Slowest relaxation of a stirred mixture of 4 species

N particles react by
A + C ⇌ 2B, k = 4 forward, 3 back
A + D ⇌ 2B, k = 4 forward, 3 back
B + C ⇌ B + D, k = 1 forward, 1 back
2C ⇌ C + D, k = 1 forward, 1 back
2C ⇌ 2D, k = 1 forward, 1 back
C + D ⇌ 2D, k = 1 forward, 1 back
at rates k·nn′/N, or k·n(n − 1)/N for like reactants. Bound the master equation's least nonzero decay rate Δ, over all compositions, as N → ∞.

All bounds are rounded outwards (lower ones down, upper ones up). The percentage width comes from the printed bounds.

Write dp/dt = −Hp/N. Detailed balance holds at A:B:C:D = 3:2:1:1, so H is similar to a sum of positive terms hᵢⱼ, one for each pair of particles. It conserves n(B) + 2n(C) + 2n(D). Two particles: H = [[4,0,−6], [0,4,−6], [−4,−4,12]] on AC,AD,BB; H = [[1,−1], [−1,1]] on BC,BD; H = [[4,−1,−2], [−2,2,−2], [−2,−1,4]] on CC,CD,DD; and H = 0 on any other pair. So a pair term has norm 16.

Upper bounds. The fractions obey a′ = −4ac − 4ad + 6b², b′ = 8ac + 8ad − 12b², c′ = −4ac + 3b² − bc + bd − 3c² + 3d², d′ = −4ad + 3b² + bc − bd + 3c² − 3d². Near an equilibrium, linear observables are eigenfunctions up to an error of order 1/√N, so each nonzero eigenvalue x of the linearized dynamics is at least Δ. Among the species present, its matrix is minus the Jacobian. For absent species it is instead minus the rate matrix of one such particle in that background, which counts as lost when a reaction leaves two of them. A search for equilibria with low x gave these examples. By composition A:B:C:D,
1:0:0:0 has [[0,0,0,0], [0,0,0,0], [0,0,4,0], [0,0,0,4]], x²(x − 4)² = 0, so Δ ≤ 4.
0:0:1:1 has [[4,0,0,0], [0,0,0,0], [0,0,3,−3], [0,0,−3,3]], x²(x − 4)(x − 6) = 0, so Δ ≤ 4.
27:6:1:1 has [[8,−72,108,108], [−16,144,−216,−216], [4,−36,120,−12], [4,−36,−12,120]]/35, x²(35x − 132)(7x − 52) = 0, so Δ ≤ 132/35.
3:2:1:1 has [[8,−24,12,12], [−16,48,−24,−24], [4,−12,20,−8], [4,−12,−8,20]]/7, x²(x − 4)(7x − 68) = 0, so Δ ≤ 4.
3:4:4:4 has [[32,−48,12,12], [−64,96,−24,−24], [16,−24,40,−28], [16,−24,−28,40]]/15, x²(15x − 68)(3x − 28) = 0, so Δ ≤ 68/15.

Lower bounds. H² sums products of pair terms that coincide (≥ 0), share one particle (T) or are disjoint (R ≥ 0). If T + tR ≥ κH for n particles and some fixed t, averaging over the n-subsets of N particles gives T + tR(n − 3)/(N − 3) ≥ κH(N − 2)/(n − 2). For large N the left side is at most H², so Δ ≥ κ/(n − 2). For n = 3, κ is the least generalized eigenvalue away from the zero mode. On the classes of connected states on which H acts:
AAC,AAD,ABB: H = [[8,0,−6], [0,8,−6], [−8,−8,12]], T = [[32,0,−24], [0,32,−24], [−32,−32,48]], (κ − 4)² = 0, κ = 4
ABC,ABD,BBB: H = [[5,−1,−18], [−1,5,−18], [−4,−4,36]], T = [[56,40,−432], [40,56,−432], [−96,−96,864]], (3κ − 8)(κ − 24) = 0, κ = 8/3
ACC,ACD,ADD,BBC,BBD: H = [[12,−1,−2,−6,0], [−2,10,−2,−6,−6], [−2,−1,12,0,−6], [−8,−4,0,14,−2], [0,−4,−8,−2,14]], T = [[96,−16,−32,−54,30], [−32,64,−32,−24,−24], [−32,−16,96,30,−54], [−72,−16,40,76,−28], [40,−16,−72,−28,76]], (κ − 4)(κ − 8)(11κ² − 135κ + 244) = 0, κ = 2.203
BCC,BCD,BDD: H = [[6,−2,−2], [−4,4,−4], [−2,−2,6]], T = [[22,−10,−2], [−20,20,−20], [−2,−10,22]], (κ − 3)(κ − 5) = 0, κ = 3
CCC,CCD,CDD,DDD: H = [[12,−2,−2,0], [−6,8,−4,−6], [−6,−4,8,−6], [0,−2,−2,12]], T = [[102,−24,−18,24], [−72,66,−24,−54], [−54,−24,66,−72], [24,−18,−24,102]], (κ − 6)(κ − 8)(2κ − 21) = 0, κ = 6
So Δ ≥ 2.20.
For n = 4, t = 1, κ is the least generalized eigenvalue away from the zero mode. On the worst classes of connected states on which H acts:
AABC,AABD,ABBB: H = [[9,−1,−18], [−1,9,−18], [−8,−8,36]], T + R = [[144,80,−504], [80,144,−504], [−224,−224,1008]], (5κ − 32)(κ − 28) = 0, κ = 32/5
AACC,AACD,AADD,ABBC,ABBD,BBBB: H = [[20,−1,−2,−6,0,0], [−2,18,−2,−6,−6,0], [−2,−1,20,0,−6,0], [−16,−8,0,18,−2,−36], [0,−8,−16,−2,18,−36], [0,0,0,−4,−4,72]], T + R = [[320,−32,−64,−126,30,216], [−64,256,−64,−96,−96,432], [−64,−32,320,30,−126,216], [−336,−128,80,380,100,−2592], [80,−128,−336,100,380,−2592], [64,64,64,−288,−288,4320]], (κ − 16)(43κ² − 1106κ + 5328)(κ² − 72κ + 672) = 0, κ = 6.420
ABCC,ABCD,ABDD,BBBC,BBBD: H = [[14,−2,−2,−18,0], [−4,12,−4,−18,−18], [−2,−2,14,0,−18], [−8,−4,0,39,−3], [0,−4,−8,−3,39]], T + R = [[246,6,−34,−630,126], [12,212,12,−504,−504], [−34,6,246,126,−630], [−280,−112,56,1164,−156], [56,−112,−280,−156,1164]], (2κ − 25)(κ − 28)(11κ² − 433κ + 2408) = 0, κ = 6.702
ACCC,ACCD,ACDD,ADDD,BBCC,BBCD,BBDD: H = [[24,−2,−2,0,−6,0,0], [−6,20,−4,−6,−6,−6,0], [−6,−4,20,−6,0,−6,−6], [0,−2,−2,24,0,0,−6], [−12,−4,0,0,20,−3,−2], [0,−8,−8,0,−6,18,−6], [0,0,−4,−12,−2,−3,20]], T + R = [[486,−72,−66,24,−156,42,24], [−216,354,−120,−198,−72,−90,108], [−198,−120,354,−216,108,−90,−72], [24,−66,−72,486,24,42,−156], [−312,−48,72,48,296,−76,−48], [168,−120,−120,168,−152,248,−152], [48,72,−48,−312,−48,−76,296]], (κ − 8)(κ − 20)(9κ² − 261κ + 1468)(39κ² − 1456κ + 12312) = 0, κ = (87 − √1697)/6
So Δ ≥ 16/5.

Lower bounds on Δ as n grows. Knabe's version uses only the n-particle gap ε and the pair term's norm, and the other columns are κ/(n − 2):
n | largest matrix | gap ε of H ≥ | Knabe (ε − 16)/(n − 2) | t = 0 | t = 1 | t = 100 | seconds
3 | 5 | 6 | none | 2.20 | 2.20 | 2.20 | 0.05
4 | 7 | 10 | none | 2.70 | 16/5 | 16/5 | 0.07
5 | 9 | 14 | none | 3.00 | 24/7 | 24/7 | 0.08
7 | 15 | 22 | 6/5 | 3.32 | 3.57 | 40/11 | 0.1
10 | 26 | 33.23 | 2.15 | 3.51 | 3.65 | 3.707 | 0.2
15 | 51 | 52.11 | 2.77 | 3.62 | 3.698 | 3.733 | 0.4
25 | 126 | 89.8 | 3.20 | 3.691 | 3.729 | 3.747 | 2

So 3.747 ≤ Δ ≤ 132/35, a width of 0.65% of the upper bound. A worst state (uncertified) at n = 25, t = 100 has mean composition 71:19:5:5%, against 77:17:3:3% for the best equilibrium above.